Cutting planes from counting electrons and coupling spins: 8 electrons in 7 orbitals of [CH₂=CHCH₂···H···NO]⁻ with H1 1.10 Å from C2 and 2.35 Å from N

The reacting complex [CH₂=CHCH₂···H···NO]⁻, with H1 1.10 Å from C2 and 2.35 Å from N, in a straight line. Bond lengths in Å: N–O 1.20. We keep 8 electrons in 7 localized RHF/6-31G orbitals, and freeze the other 32. Filled in the mean field: 1 = σ(N–O), 2 = σ(H1–C2), 3 = π(N–O), 4 = p(N). Empty: 5 = π*(N–O), 6 = σ*(H1–C2), 7 = σ*(N–O).

H = Σ h_pq E_pq + ½ Σ (pq|rs)(E_pq E_rs − δ_qr E_ps), where E_pq = a_p†a_q + b_p†b_q, and a and b annihilate up and down electrons. Our bounds are for this finite model, defined by these rounded integrals, with h_pq = h_qp, (pq|rs) = (qp|rs) = (rs|pq) and all others zero. Repulsion integrals under 3 were replaced by their mean field. All energies are in millihartree.
h11 = −4450, h22 = −2232, h33 = −3188, h44 = −3063, h55 = −3047, h66 = −1491, h77 = −2907, h12 = −9, h14 = 15, h16 = −14, h17 = −52, h24 = 23, h26 = −180, h27 = −3, h35 = −89, h46 = −177, h47 = 7, h56 = −1, h67 = 6
(11|11) = 907, (11|22) = 172, (11|33) = 626, (11|44) = 544, (11|55) = 613, (11|66) = 198, (11|77) = 796, (22|22) = 672, (22|33) = 164, (22|44) = 206, (22|55) = 179, (22|66) = 620, (22|77) = 175, (33|33) = 582, (33|44) = 423, (33|55) = 538, (33|66) = 183, (33|77) = 586, (44|44) = 652, (44|55) = 551, (44|66) = 239, (44|77) = 561, (55|55) = 626, (55|66) = 206, (55|77) = 620, (66|66) = 626, (66|77) = 202, (77|77) = 765
(13|13) = 63, (14|14) = 32, (15|15) = 27, (17|17) = 200, (26|26) = 152, (34|34) = 11, (35|35) = 166, (37|37) = 28, (45|45) = 25, (46|46) = 17, (47|47) = 32, (57|57) = 41
(11|12) = 3, (11|16) = 8, (11|17) = −53, (11|26) = 27, (11|35) = −39, (11|46) = 56, (22|14) = −6, (22|16) = −6, (22|17) = 12, (22|24) = 7, (22|27) = 3, (22|35) = 16, (22|46) = −42, (22|47) = −4, (33|16) = 6, (33|17) = −72, (33|26) = 24, (33|35) = −86, (33|46) = 37, (44|16) = 3, (44|17) = 121, (44|24) = −4, (44|26) = 39, (44|35) = 118, (44|46) = 65, (44|67) = 5, (55|16) = 5, (55|17) = 39, (55|26) = 29, (55|35) = 45, (55|46) = 56, (66|14) = −7, (66|16) = −6, (66|17) = 18, (66|26) = 37, (66|35) = 23, (66|46) = −39, (66|47) = −5, (77|12) = 3, (77|16) = 8, (77|17) = −13, (77|26) = 28, (77|35) = −10, (77|46) = 59
(13|37) = −12, (13|57) = 43, (14|16) = 5, (14|47) = 30, (14|67) = 6, (15|37) = 26, (15|57) = 10, (16|47) = 5, (17|26) = 4, (17|35) = 140, (17|46) = 18, (17|67) = 5, (24|26) = −15, (26|35) = 6, (34|45) = 16, (35|46) = 16, (35|67) = 4, (45|56) = 4, (47|67) = 6

How far can a lower bound on the energy E of the lowest singlet be raised by linear inequalities that can be derived by hand, with no new matrix conditions? The variational 2-RDM (two-electron reduced density matrix) lower bound, or bootstrap, is a semidefinite program. Its unknowns are the one- and two-body moments (expectation values), and it minimizes ⟨H⟩ under conditions that the true state meets. The moments that it finds, the minimizer, need not be those of any state. They can be taken real, and averaged over spin rotations. We start with the sum rules ⟨N⟩ = 8, ⟨E_pq N⟩ = 8⟨E_pq⟩ and ⟨S²⟩ = 0, and with ⟨O†O⟩ ≥ 0 for every O that removes two electrons (the P condition), adds two (Q) or moves one (G). At each step we try several further conditions, and keep the cheapest that gains at least half as much as the best.

For orbital 1, say, α1 = a1†a1, β1 = b1†b1, α1′ = 1 − α1, n1 = E11, m1 = 2 − n1, S1 is its spin, and z1, s1 and d1 project on zero, single and double occupation. A configuration lists the number of electrons in each orbital. The upper bound comes from a trial state, here the lowest singlet eigenvector, at −14808.847. Its main configurations, with their weights rounded down, are 2222000 94.1%, 2202200 2.7%, 1212101 0.98%, 2022020 0.72%, 2212100 0.47%, 0222002 0.33%. Numbers are computed in floating point unless they are called proved. Proved bounds are rounded outwards. Unproved energies and gains can be off by 1 in their last digit, as we round them so that they add up. Working uses the printed numbers, an expectation value given without working uses the unrounded moments, and a 0 may be a small number rounded.

Step 1. P, Q and G give −14813.430, which leaves a gap of 4.583. We show a few of the moments, rounded, in units of 10⁻⁴. We mostly pick ones that differ a lot from the trial state's, or that a test below depends on.
moment | meaning | trial state | minimizer
d7 | σ*(N–O) doubly occupied | 43 | 60
m4n6 | holes in p(N) times electrons in σ*(H1–C2) | 10 | 153
n5n6 | electrons in π*(N–O) times electrons in σ*(H1–C2) | 17 | 193
n6n7 | electrons in σ*(H1–C2) times electrons in σ*(N–O) | 4 | 106
S3·S7 | spin correlation of π(N–O) and σ*(N–O) | 22 | 41
S5·S7 | spin correlation of π*(N–O) and σ*(N–O) | −35 | −75
E53² | a pair from π(N–O) to π*(N–O) | −3292 | −3439
Against the trial state, the minimizer changes the terms of H that move no electrons by +7.10. Among the others, it saves most on moving a pair from π(N–O) to π*(N–O) (−2.45), then two electrons from σ(N–O) and π(N–O) to π*(N–O) and σ*(N–O) (−2.35), then a pair from σ(N–O) to σ*(N–O) (−2.26).
With K = n5 + n6 + n7 electrons excited, ⟨K(K − 1)⟩/⟨K⟩ would be 1 for double excitations alone. It is 1.01 in the trial state and 1.54 in the minimizer, whose excitations come in larger bunches.

To find the numbered tests, we scan thousands of simple inequalities at the minimizer, and pick a few that it breaks, favouring short ones with a large estimated gain. For contrast, we sometimes add one that it meets.

(1) The spin of π(N–O) can couple to σ*(N–O) only while that holds one electron, and S3·S7 is −¾ in a singlet and ¼ in a triplet. So S3·S7 ≤ ¼ s7.
⟨¼ s7 − S3·S7⟩ = ¼(96) − 41 = −17, which is impossible. The trial state gives 3.8. Mixing in 17/20.8 ≈ 82% of the trial state would repair it, so alone it can close at most that much of the gap.

(2) The spin of σ*(N–O) can't pair fully with σ(N–O) and π*(N–O) at once. They have spin j ≤ 1, and its product with a spin ½ is at least −(j + 1)/2. So S7·(S1 + S5) ≥ −s7.
⟨s7 + S1·S7 + S5·S7⟩ = 96 + (−62) + (−75) = −41, which is impossible. The trial state gives 4.1.

(3) X = α2′ + α7 − α6 takes integer values, so X(X − 1) ≥ 0.
⟨½X(X − 1)⟩ = ⟨α6 − α2′α6 + α2′α7 − α6α7⟩ = 85 − 79 + 8 − 28 = −14, which is impossible. The trial state gives 3.6. So alone it can close at most 14/17.6 ≈ 80% of the gap.

A triangle inequality says that the probabilities of an occupation pattern on three spin orbitals and of its opposite have a nonnegative sum.
A condition's cost is its number of Lagrange multipliers: one for an equation or inequality, and r(r + 1)/2 for each spin block with r rows, which makes 3724 for P, Q and G. Its gain is the rise in the bound when we add it and solve again.
condition | cost | gain
(1) alone | 1 | 0.210
(2) alone | 1 | 0.488
(3) alone | 1 | 0.331
(1) for every choice of orbitals | 42 | 0.417
(2) for every choice of orbitals | 105 | 0.502
(3) for every choice of orbitals | 105 | 0.332
all triangle inequalities | 728 | 0.833
We keep (2) alone, and the gap falls to 4.095.

Step 2. The unit is now 10⁻⁵.
moment | meaning | trial state | minimizer
m1n7 | holes in σ(N–O) times electrons in σ*(N–O) | 2522 | 3002
m2n6 | holes in σ(H1–C2) times electrons in σ*(H1–C2) | 3064 | 3132
m4n6 | holes in p(N) times electrons in σ*(H1–C2) | 101 | 1414
n5n6 | electrons in π*(N–O) times electrons in σ*(H1–C2) | 172 | 1989
E51E73 | electrons from σ(N–O) to π*(N–O) and from π(N–O) to σ*(N–O) | 3023 | 1951
⟨K(K − 1)⟩/⟨K⟩ is 1.50, against 1.01 in the trial state.

(4) X = α2′ + α4′ − α6 takes integer values, so X(X − 1) ≥ 0.
⟨½X(X − 1)⟩ = ⟨α6 + α2′α4′ − α2′α6 − α4′α6⟩ = 837 + 216 − 784 − 360 = −91, which is impossible. The trial state gives 0.9.

(5) X = n7 − m1, the electrons in σ(N–O) and σ*(N–O) less 2, takes integer values, so X² ≥ X.
⟨X⟩ = ⟨n7 − m1⟩ = 2200 − 1934 = 266
⟨X²⟩ = ⟨m1 + n7 + 2 z1 + 2 d7 − 2 m1n7⟩ = 1934 + 2200 + 2(439) + 2(550) − 2(3002) = 108
⟨½X(X − 1)⟩ = ½(108) − ½(266) = −79, which is impossible. The trial state gives 80. So alone it can close at most 79/159 ≈ 50% of the gap.

condition | cost | gain
(4) alone | 1 | 0.311
(5) alone | 1 | 0.043
(4) and (5) | 2 | 0.340
(5) for every choice of orbitals | 21 | 0.043
(4) for every choice of orbitals | 35 | 0.435
(1) for every choice of orbitals | 42 | 0.013
all triangle inequalities | 728 | 0.551
The last addition has cut the gain of (1) for every choice of orbitals from 0.417 to 0.013. We keep (4) alone, and the gap falls to 3.784.

Step 3. The unit is now 10⁻⁴.
moment | meaning | trial state | minimizer
m4n6 | holes in p(N) times electrons in σ*(H1–C2) | 10 | 179
n5n6 | electrons in π*(N–O) times electrons in σ*(H1–C2) | 17 | 213
n6n7 | electrons in σ*(H1–C2) times electrons in σ*(N–O) | 4 | 136
S2·S5 | spin correlation of σ(H1–C2) and π*(N–O) | 0 | −6
E51E73 | electrons from σ(N–O) to π*(N–O) and from π(N–O) to σ*(N–O) | 302 | 225
⟨K(K − 1)⟩/⟨K⟩ is 1.60, against 1.01 in the trial state.

(6) W = S2·S5 − S1·S2 vanishes unless σ(H1–C2) has an unpaired electron. If only orbital 5 has one too, W ≥ −¾, and if only 1 has, W ≥ −¼. If both have, W is 0 in the quartet and ±½√3 in the doublets. So, rounding down, W ≥ −⅞ s2.
⟨⅞ s2 + S2·S5 − S1·S2⟩ = ⅞(2) + (−6) − 4 = −8.25, which is impossible. The trial state gives 0.5.

(7) X = α2′ + β2′ + α7 − α6 − β6 takes integer values, so X(X − 1) ≥ 0.
⟨½X(X − 1)⟩ = ⟨α6 + β6 + α2′β2′ − α2′α6 − β2′α6 − α2′β6 − β2′β6 + α2′α7 + β2′α7 + α6β6 − α6α7 − β6α7⟩ = 83 + 83 + 78 − 79 − 79 − 79 − 79 + 22 + 21 + 81 − 35 − 33 = −16, which is impossible. The trial state gives 7.5. So alone it can close at most 16/23.5 ≈ 68% of the gap.

(8) An orbital that is empty or doubly occupied acts as a spin ½ (Anderson's pseudospin), which adding a pair flips. W = ¼[(n2 − 1)(n4 − 1) + (E24² + E42²)] is a product of the pseudospins of σ(H1–C2) and p(N). It is ¼ or −¾ if neither is singly occupied, and otherwise 0. So W ≤ ¼(1 − s4).
⟨¼(1 − s4) − W⟩ = ⟨¼ m2 + ½ z4 − ¼ m2m4 − ½ E42²⟩ = ¼(158) + ½(50) − ¼(161) − ½(33) = 7.75, so it holds. The trial state gives 48.

(9) The spin of σ(H1–C2) can't pair fully with π*(N–O) and σ*(N–O) at once. They have spin j ≤ 1. So S2·(S5 + S7) ≥ −s2.
⟨s2 + S2·S5 + S2·S7⟩ = 2 + (−6) + (−2) = −6, which is impossible. The trial state gives 0.6.

condition | cost | gain
(6) alone | 1 | 0.008
(7) alone | 1 | 0.082
(9) alone | 1 | 0.007
(5) alone | 1 | 0.029
(8) for every choice of orbitals | 42 | 0.000
(7) for every choice of orbitals | 105 | 0.151
(9) for every choice of orbitals | 105 | 0.021
(6) for every choice of orbitals | 210 | 0.026
all triangle inequalities | 728 | 0.240
We keep (7) for every choice of orbitals, and the gap falls to 3.633.

Step 4.
moment | meaning | trial state | minimizer
m2m4 | holes in σ(H1–C2) times holes in p(N) | 1 | 159
m4n6 | holes in p(N) times electrons in σ*(H1–C2) | 10 | 177
n5n6 | electrons in π*(N–O) times electrons in σ*(H1–C2) | 17 | 180
S2·S5 | spin correlation of σ(H1–C2) and π*(N–O) | 0 | −8
E71E53 | electrons from σ(N–O) to σ*(N–O) and from π(N–O) to π*(N–O) | −1821 | −1889
Against the trial state, the minimizer changes the terms of H that move no electrons by +5.92. Among the others, it saves most on moving two electrons from σ(N–O) and π(N–O) to π*(N–O) and σ*(N–O) (−2.22), then a pair from π(N–O) to π*(N–O) (−1.64), then a pair from σ(N–O) to σ*(N–O) (−1.63).
⟨K(K − 1)⟩/⟨K⟩ is 1.56, against 1.01 in the trial state.

(10) X = α2′ + β5 − α6 takes integer values, so X(X − 1) ≥ 0.
⟨½X(X − 1)⟩ = ⟨α6 + α2′β5 − α2′α6 − β5α6⟩ = 84 + 36 − 79 − 45 = −4, which is impossible. The trial state gives 2.4. So alone it can close at most 4/6.4 ≈ 62% of the gap.

(11) The spin of π*(N–O) can couple to σ(H1–C2) only while that holds one electron. So S2·S5 ≥ −¾ s2.
⟨¾ s2 + S2·S5⟩ = ¾(2) + (−8) = −6.5, which is impossible. The trial state gives 0.4.

condition | cost | gain
(10) alone | 1 | 0.046
(11) alone | 1 | 0.009
(5) alone | 1 | 0.030
(10) and (11) | 2 | 0.046
(11) for every choice of orbitals | 42 | 0.011
(10) for every choice of orbitals | 105 | 0.054
all triangle inequalities | 728 | 0.089
We keep (10) alone, and the gap falls to 3.587.

One more scan finds no promising inequality that differs much from the earlier tests, so we stop.

Erdahl's T1 condition is ⟨O†O + OO†⟩ ≥ 0 for any sum O of products of three annihilators. The three-body terms cancel. T2 is like T1, but for products of a creator followed by two annihilators. T2′ extends T2 by letting each of its two squares add its own single annihilators, on any of the same orbitals, to O.
These four additions cost 108, and close 22% of the gap. Leaving out each addition in turn would lose 0.395, 0.232, 0.093 and 0.046. For comparison, P, Q and G would leave 1.455 with all of T1 at a cost of 6958, or 0.087 with all of T2′ at a cost of 74781. On top of all of T2′, our inequalities would add next to nothing.

For the conditions that we kept, the Lagrange multipliers write H as a constant plus terms with nonnegative expectation values (a sum-of-squares certificate, too long to print). Rounding them and the trial state, checking in exact arithmetic and rounding the result outwards proves −14812.435 ≤ E ≤ −14808.846.
Evaluating the certificate in the trial state shows where the remaining gap is, rounded so as to add up: 0.255 in P, 0.927 in Q, 2.196 in G, 0.082 in (2), 0.005 in (4), 0.082 in (7) for every choice of orbitals and 0.040 in (10).